Which solvable potential comes closest to a three-quarter-power potential for strangeonium?

In the continuum in three dimensions, H = −2∇² + V(r), in GeV and GeV⁻¹, for two quarks of mass 0.5, with V(r) = −0.6/r^(3/4) + 0.3r^(3/4). With n radial nodes, bound the levels (n = 0, ℓ = 0), (n = 0, ℓ = 1), (n = 1, ℓ = 0) and (n = 1, ℓ = 1) by pointwise comparison with solvable potentials. Errors, in brackets, are relative to the kinetic energy.

Bounds are rounded outwards (lower ones down, upper ones up). Errors and the gap come from the printed numbers.

Let U be V plus the centrifugal term. If U − W ≥ c everywhere, min–max puts each level above c plus W's level, and U − W ≤ c puts it below. Each c is proved in interval arithmetic, for rounded parameters. Only some of the forms tried are listed. On each side the last is the best, leaving aside any that barely improves on a simpler one. Errors are measured from the middle of the node count's interval.

For n = 0, ℓ = 0, U = −0.6/r^(3/4) + 0.3r^(3/4), and a validated node count gives 0.7745 < E < 0.7746, with a kinetic energy near 0.376.
- The Coulomb form, W = 2[s(s − 1)/r² − b/r], has the level 2[−b²/(2n + 2s)²]. With s = 1 and b = 0.821: W = −1.642/r and U − W ≥ 0.9512, tightest at r ≈ 2.5. Adding 2[−(0.821/2)²] ≈ −0.3370 gives E ≥ 0.614 (43%).
- The Pöschl–Teller form, W = 2[α²s(s − 1)/sinh²(αr) − α²b(b + 1) sech²(αr)], has the level 2[−α²(b − s − 2n)²] if b > s + 2n. With α = 0.28, s = 0.86 and b = 2.35: W = −0.01887872/sinh²(0.28r) − 1.234408 sech²(0.28r) and U − W ≥ 1.0757, tightest at r ≈ 0.97 and 4.1. Adding 2[−(0.28·1.49)²] ≈ −0.3481 gives E ≥ 0.727 (13%).
- From below, the search found no gain from moving s away from 1 in the Coulomb form.
- The oscillator form, W = 2[s(s − 1)/r² + b²r²], has the level 2[b(4n + 2s + 1)]. With s = 1 and b = 0.125: W = 0.03125r² and U − W ≤ 0.1505, tightest at r ≈ 3.5. Adding 2[0.125·3] ≈ 0.7500 gives E ≤ 0.901 (34%).
- The trigonometric Rosen–Morse form, W = 2[s(s − 1)α²/sin²(αr) − bα cot(αr)], has the level 2[−b²/(2n + 2s)² + α²(n + s)²] inside a wall at π/α. With α = 0.34, s = 1.24 and b = 0.828: W = 0.06880512/sin²(0.34r) − 0.56304 cot(0.34r) and U − W ≤ 0.687, tightest at r ≈ 1.2 and 4.4. Adding 2[0.4216² − (0.828/2.48)²] ≈ 0.1326 gives E ≤ 0.820 (12%).
- From above, the search found no gain from moving s away from 1 in the oscillator form.
The gap is 25%. This is how far the two best curves lie from U:
r | 0.76 | 1.7 | 3 | 4.8 | 6.8
probability inside r | 2% | 16% | 50% | 85% | 98%
Pöschl–Teller, below | 0.0222 | 0.0374 | 0.0200 | 0.0125 | 0.1517
trigonometric Rosen–Morse, above | 0.1034 | 0.0107 | 0.0153 | 0.0027 | 0.2080

For n = 0, ℓ = 1, U = −0.6/r^(3/4) + 0.3r^(3/4) + 4/r², and a validated node count gives 1.2446 < E < 1.2447, with a kinetic energy near 0.447.
- Coulomb, with s = 2 and b = 1.81: W = 4/r² − 3.62/r and U − W ≥ 1.5366, tightest at r ≈ 4.4. Adding 2[−(1.81/4)²] ≈ −0.4095 gives E ≥ 1.127 (26%).
- Pöschl–Teller, with α = 0.14, s = 1.78 and b = 5.71: W = 0.05442528/sinh²(0.14r) − 1.50191272 sech²(0.14r) and U − W ≥ 1.8386, tightest at r ≈ 2.8 and 6.2. Adding 2[−(0.14·3.93)²] ≈ −0.6054 gives E ≥ 1.233 (2.6%).
- Oscillator, with s = 2 and b = 0.0901: W = 4/r² + 0.01623602r² and U − W ≤ 0.4201, tightest at r ≈ 5.3. Adding 2[0.0901·5] ≈ 0.9010 gives E ≤ 1.322 (17%).
- Trigonometric Rosen–Morse, with α = 0.2, s = 2.47 and b = 1.9: W = 0.290472/sin²(0.2r) − 0.76 cot(0.2r) and U − W ≤ 1.0667, tightest at r ≈ 2.9 and 6.5. Adding 2[0.494² − (1.9/4.94)²] ≈ 0.1922 gives E ≤ 1.259 (3.2%).

For n = 1, ℓ = 0, U = −0.6/r^(3/4) + 0.3r^(3/4), and a validated node count gives 1.4754 < E < 1.4755, with a kinetic energy near 0.512.
- Coulomb, with s = 1 and b = 1.81: W = −3.62/r and U − W ≥ 1.5366, tightest at r ≈ 4.4. Adding 2[−(1.81/4)²] ≈ −0.4095 gives E ≥ 1.127 (68%).
- Pöschl–Teller, with α = 0.16, s = 0.81 and b = 5.5: W = −0.00787968/sinh²(0.16r) − 1.8304 sech²(0.16r) and U − W ≥ 1.7889, tightest at r ≈ 1.0 and 7.6. Adding 2[−(0.16·2.69)²] ≈ −0.3705 gives E ≥ 1.418 (11%).
- Oscillator, with s = 1 and b = 0.0752: W = 0.01131008r² and U − W ≤ 0.5979, tightest at r ≈ 6.8. Adding 2[0.0752·7] ≈ 1.0528 gives E ≤ 1.651 (34%).
- Trigonometric Rosen–Morse, with α = 0.22, s = 1.45 and b = 1.36: W = 0.063162/sin²(0.22r) − 0.5984 cot(0.22r) and U − W ≤ 1.1211, tightest at r ≈ 1.3 and 8.2. Adding 2[0.539² − (1.36/4.9)²] ≈ 0.4270 gives E ≤ 1.549 (14%).

For n = 1, ℓ = 1, U = −0.6/r^(3/4) + 0.3r^(3/4) + 4/r², and a validated node count gives 1.7866 < E < 1.7867, with a kinetic energy near 0.572.
- Coulomb, with s = 2 and b = 2.96: W = 4/r² − 5.92/r and U − W ≥ 1.9802, tightest at r ≈ 6.0. Adding 2[−(2.96/6)²] ≈ −0.4868 gives E ≥ 1.493 (51%).
- Pöschl–Teller, with α = 0.1, s = 1.73 and b = 9.63: W = 0.025258/sinh²(0.1r) − 2.047338 sech²(0.1r) and U − W ≥ 2.4618, tightest at r ≈ 2.6 and 9.9. Adding 2[−(0.1·5.9)²] ≈ −0.6962 gives E ≥ 1.765 (3.8%).
- Oscillator, with s = 2 and b = 0.0662: W = 4/r² + 0.00876488r² and U − W ≤ 0.7406, tightest at r ≈ 8.2. Adding 2[0.0662·9] ≈ 1.1916 gives E ≤ 1.933 (26%).
- Trigonometric Rosen–Morse, with α = 0.16, s = 2.64 and b = 2.51: W = 0.22167552/sin²(0.16r) − 0.8032 cot(0.16r) and U − W ≤ 1.3757, tightest at r ≈ 2.6 and 9.7. Adding 2[0.5824² − (2.51/7.28)²] ≈ 0.4406 gives E ≤ 1.817 (5.3%).

By these comparisons, the step from (n = 0, ℓ = 1) up to (n = 1, ℓ = 0) is between 0.15 and 0.32, which proves their order.